Ground state of 13 particles with the inverse-cube repulsion 1/r³ on a sphere under gravity

13 identical classical particles lie on the sphere ρ² + z² = 1, each with the energy U = 2(1 + z) (ρ is the distance from the z axis). Each of the 78 pairs adds v = 1/r³, with r the straight-line distance. Enclose the lowest energy E₀ over all configurations.

Bounds are rounded outwards (lower ones down, upper ones up). Gaps come from the printed bounds.

The tangent in r² at r = 1.47 gives v ≥ 0.78702 − 0.21853r² (rounded outwards). All points lie in a ball of squared radius 1, so Σ_pairs r² ≤ 169, while U ≥ 0, and E₀ ≥ 24.4.

The best of 600 numerical descents (point group Cs), with its particles grouped by place on the meridian, and with distances and energies from the unrounded positions:
particles | ρ | z | azimuths φ (°) | nearest r | ΣU | Σv within
1 | 0.349 | 0.937 | 180 | 1.118 | 3.874 | 0
3 | 0.8 to 0.9 | 0.43 to 0.6 | 0 65 295 | 0.934 | 8.924 | 2.686
3 | 0.99 to 1 | 0.03 to 0.17 | 122 180 238 | 0.95 to 0.97 | 6.720 | 2.433
3 | 0.86 to 0.94 | −0.5 to −0.35 | 0 66 294 | 0.92 to 0.94 | 3.289 | 2.310
2 | 0.703 | −0.712 | 138 222 | 0.93 | 1.153 | 1.205
1 | 0.237 | −0.971 | 0 | 0.924 | 0.057 | 0
Pairs between rows add 33.722. The total, verified and rounded up, gives E₀ ≤ 66.38.

Let K(x, x′) = Σ_m K_m(s, s′) cos m(φ − φ′), s being the place on the meridian. If each K_m is a positive semidefinite form in a few functions of s, then Σ_ij K, with i = j included, is a sum of squares. Subtracting it and sharing the one-body terms among the pairs gives E₀ ≥ 78 min [v − 2K(x, x′) + W(x) + W(x′)] with W = [U − K(x, x)]/12. With functions adapted to the trial configuration above, a semidefinite program picks K at sampled positions, and the minimum is then bounded rigorously on small cells that cover all positions. Its dual, the relaxed optimum, is a pair distribution that no configuration need have. The table gives its (uncertified) particle count and mean z in zones cut midway between the rows above. Gaps are relative to 13a|v′(a)| = 47.9, with a = 0.934 the median nearest distance.
functions for m = 0, 1, … | relaxed optimum | lower bound | gap | seconds
4 2 | 0.01 at 0.95, 0.02 at 0.6, 0.08 at −0.04, 12.86 at −0.29, 0.02 at −0.7, 0.01 at −0.96 | 46.3 | 42% | 4.2
5 3 2 1 | 0.62 at 0.9, 2.64 at 0.59, 2.55 at 0.06, 3.69 at −0.31, 2.87 at −0.77, 0.63 at −0.96 | 62.39 | 8.3% | 4.9
7 5 3 3 2 | 0.83 at 0.93, 2.55 at 0.58, 3.51 at 0.05, 2.59 at −0.37, 2.55 at −0.74, 0.97 at −0.93 | 65.08 | 2.7% | 5.7
9 7 6 5 4 3 2 1 | 0.94 at 0.9, 2.88 at 0.55, 2.99 at 0.08, 3.31 at −0.39, 1.93 at −0.75, 0.95 at −0.94 | 65.75 | 1.3% | 5.9
12 10 9 8 7 6 5 4 3 2 1 | 0.94 at 0.9, 2.92 at 0.55, 3 at 0.07, 3.14 at −0.39, 1.96 at −0.73, 1.04 at −0.93 | 65.82 | 1.2% | 12

Of the best kernel's gap of 0.56 (with shares from unrounded values), 50% is the trial's Σ_ij K, led by m = 5 (15%), m = 1 (14%), m = 0 (9%) and m = 2 (3%). Passing from sampled positions to whole cells loses 6%, and the rest is pairs above the minimum.

The number n of particles with z > cos(7π/32) ≈ 0.773 is 1 in the trial and 1.21 in the best kernel's relaxed optimum. Adding up the table's zones by their means would give 0.94, but the cut runs through a zone. Once n is fixed, pairs with two, one or no particles there can have separate minima. For n = 1 a new kernel gives 12 × 0.84408 + 66 × 0.84391 ≥ 65.82. One more kernel is made for n = 0 and one for n = 2 to 13 together (27 s in all), and each n takes the best bound from any kernel, the earlier ones included:
n | E, at least
0 | 65.85
1 to 2 | 65.82
3 | 65.83
4 | 65.84
5 | 65.85
6 | 65.86
7 | 65.87
8 to 9 | 65.88
10 to 11 | 65.89
12 to 13 | 65.90
No value of n is ruled out. In all, 65.82 ≤ E₀ ≤ 66.38, a gap of 1.2% against the tangent's 88%.